Ground state of a quantum tree with six Dirichlet ends

The wires are AB, AC, BD, DE, DF, DG, EH, HI, AO, BO, EO, FO, FO, HO of length 1. On each, the Hamiltonian is −d²/dx². At an end marked O, ψ = 0. At the vertices A to I, ψ is continuous and its outgoing slopes add up to zero. Bound the lowest level λ₁.

Bounds are rounded outwards (lower ones down, upper ones up), and the tabulated energies are rounded up. Gaps come from the printed bounds.

The total length is 14, and cutting AC, DG or HI would isolate a part from O, so rearrangement onto an interval with one free end gives λ₁ ≥ π²/784 ≥ 0.0125.

The torsion function w solves −w″ = 1. Its vertex values, named after the vertices, obey Σ(own − neighbour's)/ℓ = Σℓ/2, summed over a vertex's wires, of lengths ℓ:

6A − 2B − 2C = 3
−2A + 6B − 2D = 3
−2A + 2C = 1
−B + 4D − E − F − G = 2
−2D + 6E − 2H = 3
−2D + 6F = 3
−2D + 2G = 1
−2E + 6H − 2I = 3
−2H + 2I = 1

So (A, B, C, D, E, F, G, H, I) = (57, 58, 71, 75, 58, 39, 89, 57, 71)/28.

wire | ℓ | w, with x from the first end | maximum | ∫w | ∫w²
AB | 1 | 57/28 + 15x/28 − x²/2 | 2.179 at x = 15/28 | 2.137 | 4.5679
AC | 1 | 57/28 + x − x²/2 | 71/28 at C | 2.369 | 5.6346
BD | 1 | 29/14 + 31x/28 − x²/2 | 75/28 at D | 59/24 | 6.0755
DE | 1 | 75/28 − 3x/28 − x²/2 | 75/28 at D | 59/24 | 6.0755
DF | 1 | 75/28 − 11x/14 − x²/2 | 75/28 at D | 89/42 | 4.6295
DG | 1 | 75/28 + x − x²/2 | 89/28 at G | 3.012 | 9.0938
EH | 1 | 29/14 + 13x/28 − x²/2 | 2.179 at x = 13/28 | 2.137 | 4.5679
HI | 1 | 57/28 + x − x²/2 | 71/28 at I | 2.369 | 5.6346
AO | 1 | 57/28 − 43x/28 − x²/2 | 57/28 at A | 1.101 | 1.5594
BO | 1 | 29/14 − 11x/7 − x²/2 | 29/14 at B | 47/42 | 1.6112
EO | 1 | 29/14 − 11x/7 − x²/2 | 29/14 at E | 47/42 | 1.6112
FO | 1 | 39/28 − 25x/28 − x²/2 | 39/28 at F | 0.780 | 0.7711
FO | 1 | 39/28 − 25x/28 − x²/2 | 39/28 at F | 0.780 | 0.7711
HO | 1 | 57/28 − 43x/28 − x²/2 | 57/28 at H | 1.101 | 1.5594

For a positive function, the least value of −w″/w is a lower bound (Barta), so λ₁ ≥ 1/max w ≥ 0.3146. As a trial state, w gives λ₁ ≤ ∫w/∫w² ≈ 25.060/54.163, at most 0.4627.

Grounding one more vertex (ψ = 0 there) gives a lowest level of at most λ₂. The new torsion function peaks at 82/29 for A, 40/17 for B, 3.011 for C, 2 for D, 40/17 for E, 28/11 for F, 2.314 for G, 82/29 for H and 3.011 for I. With D grounded it has A = 3/2, B = 1, C = 2, E = 1, F = 1/2, G = 1/2, H = 3/2, I = 2 and peaks at C and at I, so Barta gives λ₂ ≥ 0.500.

With more digits, the energy of w is 25.0595/54.1626 ≈ 0.46267, and its variance is 14/54.1626 − 0.46267² ≈ 0.04442. Temple's bound is 0.46267 − 0.04442/(0.5 − 0.46267), which leaves nothing. Each further step solves −v″ = w and replaces w by v. The table gives its energy and variance, and Temple's bound both with λ₂ ≥ 0.5 and with λ₂ ≥ 0.707, which an exact count of levels proves.

step | upper | variance | lower, with 0.5 | with 0.707 | smaller gap/upper | time so far
1 | 0.4627 | 0.04442 | no bound | 0.2808 | 39% | <1 ms
2 | 0.4539 | 0.00058 | 0.4413 | 0.4516 | 0.51% | 3 ms
3 | 0.453482 | 4.66×10⁻⁵ | 0.45248 | 0.45329 | 0.042% | 4 ms
4 | 0.453421 | 8.73×10⁻⁶ | 0.453233 | 0.453386 | 0.0077% | 6 ms